A one-dimensional mixture of two Bose gases and one Fermi gas with contact repulsion

Spinless particles fill an infinite line, with ħ = 1, total density 1 and pair potentials λc δ(x − x′). We bound the ground-state energy per particle, E, at λ = 0.05, 0.1, 0.5 and 5.

Species | Density | Mass | c with A | c with B | c with C
A (boson) | 0.5 | 1 | 4 | 2 | 4
B (boson) | 0.3 | 5 | 2 | 2 | 1
C (fermion) | 0.2 | 1 | 4 | 1 | –

Bounds on E and e(γ) are rounded outwards (lower ones down, upper ones up). Gaps come from the printed numbers.

A Lieb–Liniger gas of density n, inverse mass μ and coupling g has the energy density μn³e(γ)/2, with γ = g/(μn). Here e rises from γ at weak coupling to π²/3, and is enclosed from its integral equation, at the unrounded γ. The lowest state of any symmetry is bosonic, so this is a lower bound for any set of species that share μ and g. Split H into such pieces, where the μ's of those that hold a species add to at most its 1/mass, and the g's of those that hold a pair to at most its λc. The pieces' energies add to a lower bound. Like fermions never meet, so their coupling counts as ∞.

λ | Piece | n | μ | g | γ | e(γ) ≥ | Energy
0.05 | ABC | 1 | 0.094 | 0.05 | 0.532 | 0.3853 | 0.01811
0.05 | AB | 0.8 | 0.106 | 0.05 | 0.590 | 0.4197 | 0.01139
0.05 | AC | 0.7 | 0.24 | 0.1 | 0.595 | 0.4230 | 0.01741
0.05 | C | 0.2 | 0.666 | ∞ | ∞ | 3.289 | 0.00876
So E ≥ 0.0556. Unused coupling: AC 0.05.
0.1 | ABC | 1 | 0.11 | 0.1 | 0.909 | 0.5938 | 0.03266
0.1 | AB | 0.8 | 0.0876 | 0.088 | 1.26 | 0.7583 | 0.01701
0.1 | AC | 0.7 | 0.51 | 0.212 | 0.594 | 0.4221 | 0.03692
0.1 | B | 0.3 | 0.0024 | 0.012 | 16.7 | 2.630 | 0.00009
0.1 | C | 0.2 | 0.38 | ∞ | ∞ | 3.289 | 0.00500
So E ≥ 0.0916. Unused coupling: AB 0.012, AC 0.088.
0.5 | ABC | 1 | 0.2 | 0.5 | 2.50 | 1.211 | 0.1211
0.5 | AC | 0.7 | 0.8 | 1.5 | 2.68 | 1.264 | 0.1734
So E ≥ 0.294. Unused coupling: AB 0.5, BB 0.5.
5 | ABC | 1 | 0.2 | 5 | 25.0 | 2.823 | 0.2823
5 | AC | 0.7 | 0.8 | 15 | 26.8 | 2.851 | 0.3912
So E ≥ 0.673. Unused coupling: AB 5, BB 5.

From above, a group of species shares one Lieb–Liniger wavefunction, with μ averaged over its particles and g over its pairs. Groups that overlap are independent, and add the mean field λc n n′ for each two of their species. Separate domains divide the line; n is then the density inside one, and its energy is weighted by its share.

λ | Group | Domain (share) | n | μ | g | γ | e(γ) ≤ | Energy
0.05 | AB | 1 (1) | 0.8 | 0.7 | 0.1390625 | 0.248 | 0.1998 | 0.03580
0.05 | C | 1 (1) | 0.2 | 1 | ∞ | ∞ | 3.290 | 0.01316
Mean field adds 0.02300, so E ≤ 0.0720.
0.1 | AB | 1 (1) | 0.8 | 0.7 | 0.278125 | 0.497 | 0.3640 | 0.06523
0.1 | C | 1 (1) | 0.2 | 1 | ∞ | ∞ | 3.290 | 0.01316
Mean field adds 0.04600, so E ≤ 0.1244.
0.5 | A | 1 (0.56) | 25/28 | 1 | 2 | 2.24 | 1.131 | 0.2254
0.5 | B | 2 (0.44) | 15/22 | 0.2 | 1 | 7.33 | 2.080 | 0.0290
0.5 | C | 2 (0.44) | 5/11 | 1 | ∞ | ∞ | 3.290 | 0.0680
Mean field adds 0.0682, so E ≤ 0.391.
5 | A | 1 (0.56) | 25/28 | 1 | 20 | 22.4 | 2.777 | 0.5535
5 | B | 2 (0.2) | 1.5 | 0.2 | 10 | 33.3 | 2.930 | 0.1978
5 | C | 3 (0.24) | 5/6 | 1 | ∞ | ∞ | 3.290 | 0.2285
So E ≤ 0.980.

Method | λ = 0.05 | λ = 0.1 | λ = 0.5 | λ = 5
E ≥, pieces of one species (0.02 s per λ) | 0.0345 | 0.0506 | 0.119 | 0.208
E ≥, pieces of up to two species (0.06 s) | 0.0499 | 0.0815 | 0.249 | 0.542
E ≥, pieces of up to three species (0.07 s) | 0.0556 | 0.0916 | 0.294 | 0.673
E ≤, all independent | 0.0726 | 0.1267 | 0.500 | 4.009
E ≤, one group | 1.2502 | 1.2502 | 1.251 | 1.251
E ≤, all apart | 0.1374 | 0.2062 | 0.503 | 0.980
E ≤, best grouping | 0.0720 | 0.1244 | 0.391 | 0.980
best gap/upper bound | 23% | 26% | 25% | 31%